An exotic atom with two τ⁻, one p̄, one π⁻ and one μ⁻ around a charge 8

Two τ⁻, one p̄, one π⁻ and one μ⁻, with masses rounded to 17, 9, 4/3 and 1, move in the continuum around a fixed point charge, with Coulomb forces alone: H = Σ (pᵢ²/(2mᵢ) − 8/rᵢ) + Σ 1/rᵢⱼ. The τ⁻ are spin-½ fermions. Bound the lowest energy E.

Final and intermediate bounds are rounded outwards (lower ones down, upper ones up). Gaps come from the printed bounds.

1. No repulsion. The 1s orbitals have exponents 136, 72, 32/3 and 8 and energies −544, −288, −128/3 and −32, so E ≥ −2·544 − 288 − 128/3 − 32 = −4352/3 ≥ −1450.7.

2. Pair projections. By Cauchy–Schwarz, 1/rᵢⱼ is at least 1/⟨rᵢⱼ⟩ times the projector on both being in 1s. For 1s exponents a and b, ⟨r⟩ = 3/(2a) + 3/(2b) − (3a² + 7ab + 3b²)/(2(a + b)³). With lengths in units of 1/8:
τ⁻τ⁻: ⟨r⟩ = 35/(16·17) ≤ 0.1287, and 8/0.1287 ≥ 62.16
τ⁻p̄: ⟨r⟩ = 3/34 + 3/18 − (3·17² + 7·17·9 + 3·9²)/(2·26³) ≤ 0.1929, and 8/0.1929 ≥ 41.47
τ⁻π⁻: ⟨r⟩ = 3/34 + 3/(8/3) − (3·17² + 7·17·(4/3) + 3·(4/3)²)/(2·(55/3)³) ≤ 1.130, and 8/1.130 ≥ 7.07
τ⁻μ⁻: ⟨r⟩ = 3/34 + 3/2 − (3·17² + 7·17 + 3·1²)/(2·18³) ≤ 1.504, and 8/1.504 ≥ 5.31
p̄π⁻: ⟨r⟩ = 3/18 + 3/(8/3) − (3·9² + 7·9·(4/3) + 3·(4/3)²)/(2·(31/3)³) ≤ 1.142, and 8/1.142 ≥ 7.00
p̄μ⁻: ⟨r⟩ = 3/18 + 3/2 − (3·9² + 7·9 + 3·1²)/(2·10³) ≤ 1.513, and 8/1.513 ≥ 5.28
π⁻μ⁻: ⟨r⟩ = 3/(8/3) + 3/2 − (3·(4/3)² + 7·(4/3) + 3·1²)/(2·(7/3)³) ≤ 1.930, and 8/1.930 ≥ 4.14
Leaving 1s costs at least 408 for τ⁻, 216 for p̄, 32 for π⁻ and 24 for μ⁻. The projectors commute, so it's enough to list the extra energy by how many of each species stay in 1s:
(2, 1, 1, 1): 62.16 + 2·41.47 + 2·7.07 + 2·5.31 + 7.00 + 5.28 + 4.14 = 186.28
(2, 1, 1, 0): 24 + 62.16 + 2·41.47 + 2·7.07 + 7.00 = 190.24
(2, 1, 0, 1): 32 + 62.16 + 2·41.47 + 2·5.31 + 5.28 = 193
(2, 1, 0, 0): 32 + 24 + 62.16 + 2·41.47 = 201.1
(2, 0, 1, 1): 216 + 62.16 + 2·7.07 + 2·5.31 + 4.14 = 307.06
(1, 1, 1, 1): 408 + 41.47 + 7.07 + 5.31 + 7.00 + 5.28 + 4.14 = 478.27
In all other cases the excitations alone cost more than the first row. The least is at (2, 1, 1, 1), so E ≥ −4352/3 + 186.28 = −94829/75 ≥ −1264.4.

3. A trial state. The orbital e^(−ar) has ⟨p²⟩ = a² and ⟨1/r⟩ = a, and repels e^(−br) by ab(a² + 3ab + b²)/(a + b)³. Use e^(−130r) for τ⁻, e^(−60r) for p̄, e^(−7r) for π⁻ and e^(−5r) for μ⁻, with opposite spins for the two τ⁻.
τ⁻: 130²/34 − 8·130 ≤ −542.9
p̄: 60²/18 − 8·60 = −280
π⁻: 7²/(8/3) − 8·7 ≤ −37.6
μ⁻: 5²/2 − 8·5 = −27.5
τ⁻τ⁻: ⟨1/r⟩ = 5·130/8 = 81.25
τ⁻p̄: ⟨1/r⟩ = 130·60·(130² + 3·130·60 + 60²)/190³ ≤ 49.93
τ⁻π⁻: ⟨1/r⟩ = 130·7·(130² + 3·130·7 + 7²)/137³ ≤ 6.97
τ⁻μ⁻: ⟨1/r⟩ = 130·5·(130² + 3·130·5 + 5²)/135³ ≤ 4.99
p̄π⁻: ⟨1/r⟩ = 60·7·(60² + 3·60·7 + 7²)/67³ ≤ 6.86
p̄μ⁻: ⟨1/r⟩ = 60·5·(60² + 3·60·5 + 5²)/65³ ≤ 4.95
π⁻μ⁻: ⟨1/r⟩ = 7·5·(7² + 3·7·5 + 5²)/12³ ≤ 3.63
E ≤ −2·542.9 − 280 − 37.6 − 27.5 + 81.25 + 2·49.93 + 2·6.97 + 2·4.99 + 6.86 + 4.95 + 3.63 ≤ −1210.4.

Result: −1264.4 ≤ E ≤ −1210.4. The gap is 22.5% of the trial energy's rise above step 1, 240.3. The trial orbitals correspond to charges of about 7.65 for τ⁻, 6.67 for p̄, 5.25 for π⁻ and 5.00 for μ⁻.

Second case. Two τ⁻, one p̄, one π⁻ and one μ⁻, with masses rounded to 17, 9, 4/3 and 1, move in the continuum around a fixed point charge, with Coulomb forces alone: H = Σ (pᵢ²/(2mᵢ) − 10/rᵢ) + Σ 1/rᵢⱼ.

1. No repulsion. The 1s orbitals have exponents 170, 90, 40/3 and 10 and energies −850, −450, −200/3 and −50, so E ≥ −2·850 − 450 − 200/3 − 50 = −6800/3 ≥ −2266.7.

2. Pair projections. With lengths in units of 1/10:
τ⁻τ⁻: ⟨r⟩ = 35/(16·17) ≤ 0.1287, and 10/0.1287 ≥ 77.70
τ⁻p̄: ⟨r⟩ = 3/34 + 3/18 − (3·17² + 7·17·9 + 3·9²)/(2·26³) ≤ 0.1929, and 10/0.1929 ≥ 51.84
τ⁻π⁻: ⟨r⟩ = 3/34 + 3/(8/3) − (3·17² + 7·17·(4/3) + 3·(4/3)²)/(2·(55/3)³) ≤ 1.130, and 10/1.130 ≥ 8.84
τ⁻μ⁻: ⟨r⟩ = 3/34 + 3/2 − (3·17² + 7·17 + 3·1²)/(2·18³) ≤ 1.504, and 10/1.504 ≥ 6.64
p̄π⁻: ⟨r⟩ = 3/18 + 3/(8/3) − (3·9² + 7·9·(4/3) + 3·(4/3)²)/(2·(31/3)³) ≤ 1.142, and 10/1.142 ≥ 8.75
p̄μ⁻: ⟨r⟩ = 3/18 + 3/2 − (3·9² + 7·9 + 3·1²)/(2·10³) ≤ 1.513, and 10/1.513 ≥ 6.60
π⁻μ⁻: ⟨r⟩ = 3/(8/3) + 3/2 − (3·(4/3)² + 7·(4/3) + 3·1²)/(2·(7/3)³) ≤ 1.930, and 10/1.930 ≥ 5.18
Leaving 1s costs at least 637.5 for τ⁻, 337.5 for p̄, 50 for π⁻ and 37.5 for μ⁻.
(2, 1, 1, 1): 77.70 + 2·51.84 + 2·8.84 + 2·6.64 + 8.75 + 6.60 + 5.18 = 232.87
(2, 1, 1, 0): 37.5 + 77.70 + 2·51.84 + 2·8.84 + 8.75 = 245.31
(2, 1, 0, 1): 50 + 77.70 + 2·51.84 + 2·6.64 + 6.60 = 251.26
(2, 1, 0, 0): 50 + 37.5 + 77.70 + 2·51.84 = 268.88
(2, 0, 1, 1): 337.5 + 77.70 + 2·8.84 + 2·6.64 + 5.18 = 451.34
(1, 1, 1, 1): 637.5 + 51.84 + 8.84 + 6.64 + 8.75 + 6.60 + 5.18 = 725.35
In all other cases the excitations alone cost more than the first row. The least is at (2, 1, 1, 1), so E ≥ −6800/3 + 232.87 ≥ −2033.8.

3. A trial state. Use e^(−163r) for τ⁻, e^(−80r) for p̄, e^(−9r) for π⁻ and e^(−7r) for μ⁻, with opposite spins for the two τ⁻.
τ⁻: 163²/34 − 10·163 ≤ −848.5
p̄: 80²/18 − 10·80 ≤ −444.4
π⁻: 9²/(8/3) − 10·9 ≤ −59.6
μ⁻: 7²/2 − 10·7 = −45.5
τ⁻τ⁻: ⟨1/r⟩ = 5·163/8 ≤ 101.88
τ⁻p̄: ⟨1/r⟩ = 163·80·(163² + 3·163·80 + 80²)/243³ ≤ 65.52
τ⁻π⁻: ⟨1/r⟩ = 163·9·(163² + 3·163·9 + 9²)/172³ ≤ 8.96
τ⁻μ⁻: ⟨1/r⟩ = 163·7·(163² + 3·163·7 + 7²)/170³ ≤ 6.98
p̄π⁻: ⟨1/r⟩ = 80·9·(80² + 3·80·9 + 9²)/89³ ≤ 8.83
p̄μ⁻: ⟨1/r⟩ = 80·7·(80² + 3·80·7 + 7²)/87³ ≤ 6.92
π⁻μ⁻: ⟨1/r⟩ = 9·7·(9² + 3·9·7 + 7²)/16³ ≤ 4.91
E ≤ −2·848.5 − 444.4 − 59.6 − 45.5 + 101.88 + 2·65.52 + 2·8.96 + 2·6.98 + 8.83 + 6.92 + 4.91 ≤ −1961.0.

Result: −2033.8 ≤ E ≤ −1961.0. The gap is 23.8% of the trial energy's rise above step 1, 305.7. The trial orbitals correspond to charges of about 9.59 for τ⁻, 8.89 for p̄, 6.75 for π⁻ and 7.00 for μ⁻.

Third case. Two τ⁻, one p̄, one π⁻ and one μ⁻, with masses rounded to 17, 9, 4/3 and 1, move in the continuum around a fixed point charge, with Coulomb forces alone: H = Σ (pᵢ²/(2mᵢ) − 12/rᵢ) + Σ 1/rᵢⱼ.

1. No repulsion. The 1s orbitals have exponents 204, 108, 16 and 12 and energies −1224, −648, −96 and −72, so E ≥ −2·1224 − 648 − 96 − 72 = −3264.

2. Pair projections. With lengths in units of 1/12:
τ⁻τ⁻: ⟨r⟩ = 35/(16·17) ≤ 0.1287, and 12/0.1287 ≥ 93.24
τ⁻p̄: ⟨r⟩ = 3/34 + 3/18 − (3·17² + 7·17·9 + 3·9²)/(2·26³) ≤ 0.1929, and 12/0.1929 ≥ 62.20
τ⁻π⁻: ⟨r⟩ = 3/34 + 3/(8/3) − (3·17² + 7·17·(4/3) + 3·(4/3)²)/(2·(55/3)³) ≤ 1.130, and 12/1.130 ≥ 10.61
τ⁻μ⁻: ⟨r⟩ = 3/34 + 3/2 − (3·17² + 7·17 + 3·1²)/(2·18³) ≤ 1.504, and 12/1.504 ≥ 7.97
p̄π⁻: ⟨r⟩ = 3/18 + 3/(8/3) − (3·9² + 7·9·(4/3) + 3·(4/3)²)/(2·(31/3)³) ≤ 1.142, and 12/1.142 ≥ 10.50
p̄μ⁻: ⟨r⟩ = 3/18 + 3/2 − (3·9² + 7·9 + 3·1²)/(2·10³) ≤ 1.513, and 12/1.513 ≥ 7.93
π⁻μ⁻: ⟨r⟩ = 3/(8/3) + 3/2 − (3·(4/3)² + 7·(4/3) + 3·1²)/(2·(7/3)³) ≤ 1.930, and 12/1.930 ≥ 6.21
Leaving 1s costs at least 918 for τ⁻, 486 for p̄, 72 for π⁻ and 54 for μ⁻.
(2, 1, 1, 1): 93.24 + 2·62.20 + 2·10.61 + 2·7.97 + 10.50 + 7.93 + 6.21 = 279.44
(2, 1, 1, 0): 54 + 93.24 + 2·62.20 + 2·10.61 + 10.50 = 303.36
(2, 1, 0, 1): 72 + 93.24 + 2·62.20 + 2·7.97 + 7.93 = 313.51
(2, 1, 0, 0): 72 + 54 + 93.24 + 2·62.20 = 343.64
(2, 0, 1, 1): 486 + 93.24 + 2·10.61 + 2·7.97 + 6.21 = 622.61
(1, 1, 1, 1): 918 + 62.20 + 10.61 + 7.97 + 10.50 + 7.93 + 6.21 = 1023.42
In all other cases the excitations alone cost more than the first row. The least is at (2, 1, 1, 1), so E ≥ −3264 + 279.44 ≥ −2984.6.

3. A trial state. Use e^(−197r) for τ⁻, e^(−100r) for p̄, e^(−12r) for π⁻ and e^(−9r) for μ⁻, with opposite spins for the two τ⁻.
τ⁻: 197²/34 − 12·197 ≤ −1222.5
p̄: 100²/18 − 12·100 ≤ −644.4
π⁻: 12²/(8/3) − 12·12 = −90
μ⁻: 9²/2 − 12·9 = −67.5
τ⁻τ⁻: ⟨1/r⟩ = 5·197/8 ≤ 123.13
τ⁻p̄: ⟨1/r⟩ = 197·100·(197² + 3·197·100 + 100²)/297³ ≤ 81.15
τ⁻π⁻: ⟨1/r⟩ = 197·12·(197² + 3·197·12 + 12²)/209³ ≤ 11.93
τ⁻μ⁻: ⟨1/r⟩ = 197·9·(197² + 3·197·9 + 9²)/206³ ≤ 8.97
p̄π⁻: ⟨1/r⟩ = 100·12·(100² + 3·100·12 + 12²)/112³ ≤ 11.74
p̄μ⁻: ⟨1/r⟩ = 100·9·(100² + 3·100·9 + 9²)/109³ ≤ 8.89
π⁻μ⁻: ⟨1/r⟩ = 12·9·(12² + 3·12·9 + 9²)/21³ ≤ 6.41
E ≤ −2·1222.5 − 644.4 − 90 − 67.5 + 123.13 + 2·81.15 + 2·11.93 + 2·8.97 + 11.74 + 8.89 + 6.41 ≤ −2892.6.

Result: −2984.6 ≤ E ≤ −2892.6. The gap is 24.8% of the trial energy's rise above step 1, 371.4. The trial orbitals correspond to charges of about 11.6 for τ⁻, 11.1 for p̄, 9.00 for π⁻ and 9.00 for μ⁻.